Three different atoms in a one-dimensional trap

Atoms A, B and C of masses 2, 2 and 1 move on a continuous line, each in a harmonic trap with ħ = ω = 1. Pairs repel by gδ(x − x′), with g(AB) = 5, g(AC) = 5 and g(BC) = 1. E is the second level of even parity of the internal motion, without the centre of mass's ½.

Bounds are rounded outwards (lower ones down, upper ones up). Gaps come from the printed numbers.

In mass-scaled coordinates this is a plane oscillator, where a pair of reduced mass μ makes a δ line of strength γ = g√μ: 5√1 = 5.0000 for AB, 5√(2/3) = 4.0825 for AC and 1√(2/3) = 0.81650 for BC. Each ordering fills a wedge of angle φ, with cos²φ = 1 × (2/3)/2² = 1/6 (65.905°) for BAC, cos²φ = 1 × (2/3)/2² = 1/6 (65.905°) for ABC and cos²φ = (2/3) × (2/3)/1² = 4/9 (48.190°) for ACB. Free levels are 1, 3, 3, 3, 5, 5, 5, 5, …, and hard cores on all three pairs give 1 + 180°/65.905° in ABC, so 3 ≤ E ≤ 3.732.

In the free states with (2, 0), (1, 1) and (0, 2) quanta along and across AB, √π V = 5.0000 × [[1, 0, 0], [0, 0, 0], [0, 0, 1/2]] + 4.0825 × [[3/8, −0.1318, 5/24], [−0.1318, 5/12, 0.3953], [5/24, 0.3953, 17/24]] + 0.81650 × [[3/8, 0.1318, 5/24], [0.1318, 5/12, −0.3953], [5/24, −0.3953, 17/24]] ≈ [[6.837, −0.430, 1.021], [−0.430, 2.041, 1.291], [1.021, 1.291, 5.970]], with eigenvalues 1.558, 5.751 and 7.539, so first order estimates 3 + 1.558/√π = 3.879, beyond even the hard-core value.

Weinstein weakens each line by letting it act on only n Hermite modes. With G their free resolvent, each negative eigenvalue of 1/γ + G(ε) is a level lifted above ε. Take ε = 3.13 and the mode exp(−x²/2), which leaves 2.63 for the motion across. On one line G = Γ(−1.065)/2Γ(−0.565) = −2.0879. Between lines √π G = Σⱼ C(2j, j) 4⁻ʲ cos²ʲφ/(2j + 1 − ε):
AB and AC: −1/2.13 − (1/12)/0.13 + (1/96)/1.87 + (5/3456)/3.87 + 0.000211/5.87 + …, so the whole series gives G = −0.6232
AB and BC: −1/2.13 − (1/12)/0.13 + (1/96)/1.87 + (5/3456)/3.87 + 0.000211/5.87 + …, so G = −0.6232
AC and BC: −1/2.13 − (2/9)/0.13 + (2/27)/1.87 + (20/729)/3.87 + (70/6561)/5.87 + …, so G = −1.2015.
On AB, AC and BC, 1/γ + G = [[0.2000 − 2.0879, −0.6232, −0.6232], [−0.6232, 0.2449 − 2.0879, −1.2015], [−0.6232, −1.2015, 1.2247 − 2.0879]], with eigenvalues −3.22, −1.34 and −0.037. Of four free levels under 3.13, one can stay, so E ≥ 3.13. At 3.18, [[−1.275, −0.517, −0.517], [−0.517, −1.230, −0.927], [−0.517, −0.927, −0.250]] lifts two of four, too few.

Rayleigh–Ritz with polynomials in each wedge's polar coordinates gives upper bounds. Gaps are relative to the shift from 3, about 0.465.
n | trial functions | lower | upper | gap | time
1 | hard cores | 3.13 | 3.74 | 131% | 0.099 s
2 | 19 | 3.460 | 3.490 | 6.5% | 0.13 s
4 | 61 | 3.46471 | 3.46506 | 0.075% | 0.16 s
8 | 127 | 3.464975 | 3.465032 | 0.012% | 0.20 s
16 | 271 | 3.465017 | 3.465032 | 0.0032% | 0.43 s
32 | 433 | 3.4650276 | 3.4650317 | 0.00088% | 1.3 s
So 3.4650276 ≤ E ≤ 3.4650317. Eight modes give 3.281 without AB (whose trial ⟨V⟩ is 0.053), 3.166 without AC (whose trial ⟨V⟩ is 0.109) and 3.428 without BC (whose trial ⟨V⟩ is 0.034).

The same methods enclose the other low levels of this symmetry.
level | free | bounds (lower at n = 8) | all cores hard
lowest | 1 | [2.7602, 2.7616] | 1 + 180°/65.905° ≈ 3.731 in BAC
third | 3 | [4.015931, 4.015955] | 1 + 180°/48.190° ≈ 4.735 in ACB
fourth | 3 | [4.6482, 4.6526] | 3 + 180°/65.905° ≈ 5.731 in BAC
fifth | 5 | [5.42166, 5.42184] | 3 + 180°/65.905° ≈ 5.731 in ABC
sixth | 5 | [5.705343, 5.705349] | 1 + 360°/65.905° ≈ 6.462 in BAC

Scaling all couplings:
g(AB), g(AC), g(BC) | lower at n = 16 | upper
0.5, 0.5, 0.1 | 3.0832896 | 3.0832904
2.5, 2.5, 0.5 | 3.320007 | 3.320020
10, 10, 2 | 3.5795686 | 3.5795774
50, 50, 10 | 3.6978450 | 3.6978479